A strict-correlation bound on the ground state of three electrons hopping on 9 sites of a triangular lattice

A finite lattice model has three spin-½ electrons, at most two per site. Along two unit vectors at 60°, the sites are A (2,0), B (1,1), C (2,1), D (0,2), E (1,2), F (2,2), G (0,3), H (1,3), J (0,4):

    A
   B C
  D E F
   G H
    J

The Coulomb pair energy 60/r is rounded to w = 60, 35, 30, 23, 17 at squared distances r² = 1, 3, 4, 7, 12. A pair on one site has w = 90. An attraction −w to J (−90 on the site itself) gives the rounded site energies v = A −17, B −23, C −23, D −30, E −35, F −30, G −60, H −60, J −90. With n_i counting the particles on site i, the Hamiltonian is Ĥ = T + Σ v_i n_i + W, where W is the total repulsion and T hops with amplitude −t = −20 along the bonds AB, AC, BC, BD, BE, CE, CF, DE, DG, EF, EG, EH, FH, GH, GJ, HJ. E₀ is its lowest eigenvalue.

Bounds are rounded outwards (lower ones down, upper ones up). Gaps come from the printed numbers.

The pair energies are
   A  B  C  D  E  F  G  H  J
A 90 60 60 30 35 30 23 23 17
B    90 60 60 60 35 35 30 23
C       90 35 60 60 30 35 23
D          90 60 30 60 35 30
E             90 60 60 60 35
F                90 35 60 30
G                   90 60 60
H                      90 60
J                         90

Upper bounds. Without hopping, the best configuration (list of occupied sites) is AJJ, with repulsion 17 + 17 + 90 = 124 and site energy −197, so E₀ ≤ −73. A trial vector from diagonalizing 324 states of least |S_z| gives E₀ ≤ −207.33, with ⟨n⟩ = A 0.19, B 0.29, C 0.29, D 0.15, E 0.32, F 0.15, G 0.36, H 0.36, J 0.87 (rounding makes them total 2.98). Gaps are relative to the 134.33 that hopping gains.

Lower bounds. For any potential u, Ĥ = (T + Σ (v_i + u_i) n_i) + (W − Σ u_i n_i). The first part describes free fermions, and is at least the sum of its lowest filled levels, which are rounded down here. The second is classical, and is at least its minimum over the 156 configurations.
1. Take u = 0. The filled levels sum to −2·126.17 − 91.10 = −343.44. The classical minimum is 77, at ADJ (tied with AFJ). So E₀ ≥ −266.44 (gap 44%).
2. Take u = −v, which leaves bare hopping. The filled levels sum to −2·77.91 − 40.00 = −195.82. The classical minimum is 124 − 197 = −73, at AJJ. So E₀ ≥ −268.82 (gap 46%).
3. Take the mean field of the trial occupations, Σ_{j≠i} w_ij ⟨n_j⟩ + 45⟨n_i⟩, rounded and shifted: u = (0, 24, 24, 29, 53, 29, 52, 52, 24). The filled levels sum to −2·88.20 − 64.04 = −240.44. The classical minimum is 125 − 128 = −3, at BGH (tied with CGH). So E₀ ≥ −243.44 (gap 27%).
4. Maximize over u, which is Kohn–Sham theory with the strictly correlated functional, and round: u = (0, 31, 31, 34, 66, 34, 61, 61, 49). The filled levels sum to −2·73.76 − 51.84 = −199.36. The classical minimum is 87 − 115 = −28, at AEJ (tied with BEJ, BGH, BHJ, CEJ, CGH and CGJ). So E₀ ≥ −227.36 (gap 15%).

Before u is rounded, mixtures of the free ground states and of the classical minima share one density, A 0.27, B 0.29, C 0.29, D 0.16, E 0.28, F 0.16, G 0.36, H 0.36, J 0.85 (uncertified; rounding makes them total 3.02). The determinant of the filled levels is itself a trial state, with energy at most −202.0. The gap of 20.03 has two sources: the trial vector lies 3.84 above step 4's sum of levels and 16.19 above its classical minimum. Eight of the vector's likeliest configurations are
configuration | repulsion W | Σu | W − Σu above its minimum | probability
BHJ | 30 + 23 + 60 = 113 | 141 | 0 | 0.051
CGJ | 30 + 23 + 60 = 113 | 141 | 0 | 0.051
BGJ | 35 + 23 + 60 = 118 | 141 | 5 | 0.046
CHJ | 35 + 23 + 60 = 118 | 141 | 5 | 0.046
BEJ | 60 + 23 + 35 = 118 | 146 | 0 | 0.036
CEJ | 60 + 23 + 35 = 118 | 146 | 0 | 0.036
AGJ | 23 + 17 + 60 = 100 | 110 | 18 | 0.032
AHJ | 23 + 17 + 60 = 100 | 110 | 18 | 0.032

Changing the hopping, with u optimized anew and each gap relative to that hopping's gain:
t | E₀ ≥, with u = 0 | E₀ ≥, best u | E₀ ≤ | gap
1 | −164.2 | −74.180 | −74.097 | 7.6%
3 | −167.8 | −84.92 | −81.59 | 39%
10 | −194.5 | −142.55 | −126.09 | 31%
20 | −266.5 | −227.36 | −207.33 | 15%
30 | −355.1 | −318.54 | −296.67 | 9.8%
100 | −1028.6 | −992.20 | −966.67 | 2.9%